Counting the bound states of a well between two plateaus

(a) A particle on the line has H = −d²/dx² + V with V = (1/2) tanh³x + 8 tanh²x − 2 tanh x (ħ²/2m = 1). How many levels E₀ < E₁ < … lie below the continuum? Also enclose the highest of them.
(b) As in (a), with V = tanh³x + 8 tanh²x − 2 tanh x.

Bounds are rounded outwards (lower ones down, upper ones up). Gaps and percentages come from the rounded numbers as printed.

(a) Put t = tanh x ∈ (−1, 1), so that t′ = 1 − t² and V = t³/2 + 8t² − 2t, which tends to 19/2 on the left and 13/2 on the right. The continuum starts at 13/2, which is also the min–max value of any level that doesn't exist.

The Rosen–Morse potential V₀ = 35t²/4 − 5t/4 has levels eₙ = 35/4 − (5/2 − n)² − (25/64)/(5/2 − n)² while 5/2 − n > √10/4, and a continuum from 15/2. Since
  V − V₀ + 1 = t³/2 − 3t²/4 − 3t/4 + 1 = (1 − t)[(t + 1)(3/4 − t/2) + 1/4] ≥ 0
min–max gives E₂ ≥ 15/2 − 1 = 13/2. So there are at most two levels.

Take φ = e^(x/2) (sech x)^(3/2) and the orthogonal χ = (t − 1/3)φ. Matrix elements are taken as (g, Hh) = ∫(g′h′ + Vgh). Averaging over the normalized φ², (n + 3)⟨tⁿ⁺¹⟩ = n⟨tⁿ⁻¹⟩ + ⟨tⁿ⟩, so ⟨t⟩ = 1/3, ⟨t²⟩ = 1/3, ⟨t³⟩ = 1/5, ⟨t⁴⟩ = 1/5 and ⟨t⁵⟩ = 1/7. Then
  (φ, Hφ) = ⟨t³/2 + 41t²/4 − 7t/2 + 1/4⟩ = 1/10 + 41/12 − 7/6 + 1/4 = 13/5
  (φ, Hχ) = ⟨t⁴/2 + 139t³/12 − 89t²/12 − t/12 + 5/12⟩ = 1/10 + 139/60 − 89/36 − 1/36 + 5/12 = 1/3
  (χ, Hχ) = ⟨t⁵/2 + 167t⁴/12 − 221t³/18 − 17t²/18 + 13t/9 + 25/36⟩ = 1/14 + 167/60 − 221/90 − 17/54 + 13/27 + 25/36 = 397/315
  ‖χ‖² = ⟨t² − 2t/3 + 1/9⟩ = 1/3 − 2/9 + 1/9 = 2/9
The Ritz values solve (E − 13/5)(E − 397/70) = 1/2, so E₀ ≤ 579/140 − √((43/28)² + 1/2) < 2.446 and E₁ ≤ 579/140 + √((43/28)² + 1/2) < 5.827. That is below 13/2, so the count is exactly two.

The Rosen–Morse potential V₀ = 204t²/25 − 39t/25 has levels eₙ = 204/25 − (12/5 − n)² − (1521/2500)/(12/5 − n)² while 12/5 − n > √78/10, and a continuum from 33/5. Since
  V − V₀ + 11/50 = t³/2 − 4t²/25 − 11t/25 + 11/50 = (t + 1)[(1/2)(t − 33/50)² + 11/5000] ≥ 0
min–max gives E₁ ≥ 28859/4900 − 11/50 = 27781/4900.

So 5.669 ≤ E₁ ≤ 5.827, a gap of 23% of its binding energy (0.700). Numerically (uncertified) E₁ ≈ 5.7997. On the same scale the lower bound misses it by 19%, and the upper by 3.9%.

(b) Put t = tanh x ∈ (−1, 1), so that t′ = 1 − t² and V = t³ + 8t² − 2t, which tends to 9 on the left and 7 on the right. The continuum starts at 7, which is also the min–max value of any level that doesn't exist.

The Rosen–Morse potential V₀ = 88t²/9 − 8t/9 has levels eₙ = 88/9 − (8/3 − n)² − (16/81)/(8/3 − n)² while 8/3 − n > 2/3, and a continuum from 80/9. Since
  V − V₀ + 17/9 = t³ − 16t²/9 − 10t/9 + 17/9 = (1 − t)[(t + 1)(16/9 − t) + 1/9] ≥ 0
min–max gives E₂ ≥ 80/9 − 17/9 = 7. So there are at most two levels.

Take φ = e^(x/2) (sech x)^(3/2) and the orthogonal χ = (t − 1/3)φ. Averaging over the normalized φ², (n + 3)⟨tⁿ⁺¹⟩ = n⟨tⁿ⁻¹⟩ + ⟨tⁿ⟩, so ⟨t⟩ = 1/3, ⟨t²⟩ = 1/3, ⟨t³⟩ = 1/5, ⟨t⁴⟩ = 1/5 and ⟨t⁵⟩ = 1/7. Then
  (φ, Hφ) = ⟨t³ + 41t²/4 − 7t/2 + 1/4⟩ = 1/5 + 41/12 − 7/6 + 1/4 = 27/10
  (φ, Hχ) = ⟨t⁴ + 137t³/12 − 89t²/12 − t/12 + 5/12⟩ = 1/5 + 137/60 − 89/36 − 1/36 + 5/12 = 2/5
  (χ, Hχ) = ⟨t⁵ + 163t⁴/12 − 110t³/9 − 17t²/18 + 13t/9 + 25/36⟩ = 1/7 + 163/60 − 22/9 − 17/54 + 13/27 + 25/36 = 134/105
  ‖χ‖² = ⟨t² − 2t/3 + 1/9⟩ = 1/3 − 2/9 + 1/9 = 2/9
The Ritz values solve (E − 27/10)(E − 201/35) = 18/25, so E₀ ≤ 591/140 − √((213/140)² + 18/25) < 2.4794 and E₁ ≤ 591/140 + √((213/140)² + 18/25) < 5.9635. That is below 7, so the count is exactly two.

The Rosen–Morse potential V₀ = 204t²/25 − 6t/5 has levels eₙ = 204/25 − (12/5 − n)² − (9/25)/(12/5 − n)² while 12/5 − n > √15/5, and a continuum from 174/25. Since
  V − V₀ + 9/25 = t³ − 4t²/25 − 4t/5 + 9/25 = (t + 1)[(t − 29/50)² + 59/2500] ≥ 0
min–max gives E₁ ≥ 1474/245 − 9/25 = 6929/1225.

So 5.6563 ≤ E₁ ≤ 5.9635, a gap of 30% of its binding energy (1.04). Numerically (uncertified) E₁ ≈ 5.95815. On the same scale the lower bound misses it by 29%, and the upper by 0.51%.